The critical coupling of a confined well on the line

(a) A particle on the line is kept in |x| < 1, with ∂ψ/∂n = −2ψ at |x| = 1. It has H = p² − λv, with ħ = 1 and v = (1 − |x|)(1 + 4|x|). Enclose the coupling λ₁ above which it has a negative level.
(b) Enclose the coupling λ₁ above which it has a negative level among odd states. The rest is as in (a).

Bounds are rounded outwards (lower ones down, upper ones up), and β is rounded up. Gaps and percentages come from the rounded numbers as printed.

(a) The lowest state f is even, so work on 0 < x < 1. The wall sets f′(1) = −2f(1). Let G invert f ↦ −f″; here Gxⁿ = ((n + 4)/2 − xⁿ⁺²)/((n + 1)(n + 2)). Then 1/λ₁ is the top eigenvalue of the positive Birman–Schwinger operator K = Gv. The trace of K is (Gv)(0) = 1 + 5/4 − 1 = 5/4, so λ₁ ≥ 4/5 = 0.8.

For f > 0 and g = Kf, −g″ = vf, so Barta's inequality and the Rayleigh quotient of g give inf f/g ≤ λ₁ ≤ ∫vfg/∫vg². Integrals use ∫xⁿ = 1/(n + 1) with the weight.

With f = 1, vf = 1 + 3x − 4x² and g = (1/12)h, where h = 15 − 6x² − 6x³ + 4x⁴.
  (15 − 6x² − 6x³ + 4x⁴)(f/g − 4/5) = 24x²/5 + 24x³/5 − 16x⁴/5 = x³(24/5 − 16x/5) + 24x²/5 ≥ 0
  ∫vfh = 15 + 45/2 − 22 − 6 + 2 + 6 − 16/7 = 213/14
  ∫vh² = 225 + 675/2 − 360 − 180 + 336/5 + 210 − 60 − 93/2 − 80/9 + 24 − 64/11 = 100234/495
So λ₁ ≥ 4/5 = 0.8 and λ₁ ≤ 12·(213/14)/(100234/495) < 0.90162.

By the trace, K's other eigenvalues are at most 5/4 − 350819/316305 ≤ 0.15 = β. This f has ∫vf² = 1 + 3/2 − 4/3 = 7/6, and Temple's inequality for K gives λ₁ ≥ (∫vfg − β∫vf²)/(∫vg² − β∫vfg) = (71/56 − 0.15·(7/6))/(50117/35640 − 0.15·(71/56)) > 0.89871.

So 0.89871 ≤ λ₁ ≤ 0.90162, a gap of 0.32% of λ₁ itself. Numerically (uncertified) λ₁ ≈ 0.900500. On the same scale the lower bounds 0.80000, 0.80000 and 0.89871 miss it by 11%, 11% and 0.20%, and the upper by 0.12%.

(b) Writing ψ = xf(|x|) makes f a radial function in 3 dimensions, with ∇²f = f″ + 2f′/x and weight x². Below, x stands for |x|. The wall sets f′(1) = −3f(1). Let G invert f ↦ −∇²f; here Gxⁿ = ((n + 5)/3 − xⁿ⁺²)/((n + 2)(n + 3)). The trace of K is (Gv)(0) = 5/18 + 1/2 − 7/15 = 14/45, so λ₁ ≥ 45/14 > 3.214.

For f > 0 and g = Kf, −∇²g = vf, so Barta's inequality and the Rayleigh quotient of g give inf f/g ≤ λ₁ ≤ ∫vfg/∫vg². Integrals use ∫xⁿ = 1/(n + 3) with the weight.

With f = 1, vf = 1 + 3x − 4x² and g = (1/180)h, where h = 56 − 30x² − 45x³ + 36x⁴.
  (56 − 30x² − 45x³ + 36x⁴)(f/g − 16/5) = 4/5 + 96x² + 144x³ − 576x⁴/5 = x³(144 − 576x/5) + 96x² + 4/5 ≥ 0
  ∫vfh = 56/3 + 42 − 254/5 − 45/2 + 3 + 36 − 16 = 311/30
  ∫vh² = 3136/3 + 2352 − 15904/5 − 2520 + 3252/7 + 4707 − 1307 − 2889/2 − 7884/11 + 1404 − 5184/13 = 12165401/30030
So λ₁ ≥ 16/5 = 3.2 and λ₁ ≤ 180·(311/30)/(12165401/30030) < 4.607.

By the trace, K's other eigenvalues are at most 14/45 − 12165401/56035980 ≤ 0.095 = β. This f has ∫vf² = 1/3 + 3/4 − 4/5 = 17/60, and Temple's inequality for K gives λ₁ ≥ (∫vfg − β∫vf²)/(∫vg² − β∫vfg) = (311/5400 − 0.095·(17/60))/(12165401/972972000 − 0.095·(311/5400)) > 4.362.

So 4.362 ≤ λ₁ ≤ 4.607, a gap of 5.4% of λ₁ itself. Numerically (uncertified) λ₁ ≈ 4.5529. On the same scale the lower bounds 3.214, 3.200 and 4.362 miss it by 29%, 30% and 4.2%, and the upper by 1.2%.